Two-mode Dicke model of 20 qubits with a diamagnetic term and a direct dipole coupling

N = 20 qubits with Pauli matrices X, Y, Z couple to two untruncated modes through q = a + a†, q′ = b + b† and y = ΣXᵢ/√N. In units of a's quantum,
H = a†a + 4b†b + ΣZᵢ + 0.1q² + 0.5qy + 0.4q′y + 0.5y².
Enclose the ground energy E over all spin sectors, and ⟨q²⟩.

Bounds and percentage ranges are rounded outwards (lower ends down, upper ends up), and product states' energies are rounded up. Gaps and percentage errors come from the printed numbers.

With |A|² = A†A, a†a = |a − a†|²/4 + q²/4 − 1/2, so the commuting coordinates x = (q, q′, y) have the potential xᵀKx/4, with K = [1.4, 0, 1; 0, 4, 0.8; 1, 0.8, 2]. The qubits' splitting is Δ = 2. If their total spin were an oscillator (Holstein–Primakoff), the squared frequencies would be the eigenvalues of diag(1, 4, 2)(K + diag(0, 0, 2)), so z³ − 25.4z² + 154.48z − 140.032 = 0 and z ≈ 1.10, 7.70, 16.6. The unrounded roots estimate E as (Σ√z − 7)/2 − 20 ≈ −19.551836. A product state with ⟨X⟩ = 0, and each mode in its best Gaussian state, gives E ≤ −19.40839. Ritz's method on 19866 permutation-symmetric states about it gives E ≤ −19.55049, a gain of C ≈ 0.142.

From below, subtract |A|²/4 for one operator A on each mode and each qubit, as if the ground state were a Gaussian in x.
For a: A = (a − a†) + 1.124q − 0.012q′ + 0.26y. Its commutator leaves (1.124 − 1)/2 = 0.062.
For b: A = 2(b − b†) − 0.024q + 1.992q′ + 0.239y. Its commutator leaves (3.984 − 4)/2 = −0.008.
For a qubit: A = −icY + 1.389(X − y/√20) + (0.366q + 0.168q′ + 1.95y)/√20. Its own X has the weight 1.389 + (1.95 − 1.389)/20 = 1.41705, so c = 2/1.41705 ≈ 1.411383 makes the commutator supply Z. In the sum over the group, Σ(X − y/√N)² = N − y² and its cross terms cancel, so the group costs 20(c² + 1.389²)/4 ≤ 19.60662.
Let W's rows be the linear forms in x that end each A. What is left of K is
K + diag(0, 0, 1.389²) − WᵀW = [0.002092, −0.000192, −0.000204; −0.000192, 0.003568, −0.000568; −0.000204, −0.000568, 0.0021].
That is positive semidefinite, with the nonzero pivots 0.0021, 0.0036, 0.0020, so E ≥ 0.062 − 0.008 − 19.60662 = −19.55262.

With more digits, and with parts of W left out:
restriction | lower bound | gap/C | time
no x in the modes' A (adiabatic) | −22.084 | 18 | 10 ms
W diagonal | −20.334 | 5.5 | 10 ms
no q or q′ in the qubits' A | −19.658 | 0.76 | 10 ms
no y in the modes' A | −19.592 | 0.29 | 20 ms
no restriction | −19.55078 | 0.0020 | 10 ms
The oscillator estimate is too low by 0.74% to 0.95% of C.

Re-optimized squares give H + 0.01q² ≥ −19.54156 and H − 0.01q² ≥ −19.56017. Subtracting E ≤ −19.55049 and dividing shows 0.893 ≤ ⟨q²⟩ ≤ 0.968 in the ground state, where a's vacuum has 1.

With one thing changed, and C taken afresh in each row:
change | product state's energy (⟨X⟩ = 0) | oscillator estimate | E | gap/C
mode–qubit couplings × 0.25 | −19.40839 | −19.49756 | [−19.49570, −19.49551] | 0.0022
× 0.5 | −19.40839 | −19.50785 | [−19.50614, −19.50593] | 0.0022
× 0.75 | −19.40839 | −19.52560 | [−19.52415, −19.52391] | 0.0021
× 1.5 | −19.40839 | −19.63889 | [−19.63931, −19.63869] | 0.0027
× 2 | −19.4083 | −19.8298 | [−19.8346, −19.8296] | 0.012
each N × 4 | −79.408392 | −79.551836 | [−79.551577, −79.551504] | 5.1e-4
each N × 20 | −399.408392 | −399.551836 | [−399.551787, −399.551769] | 1.3e-4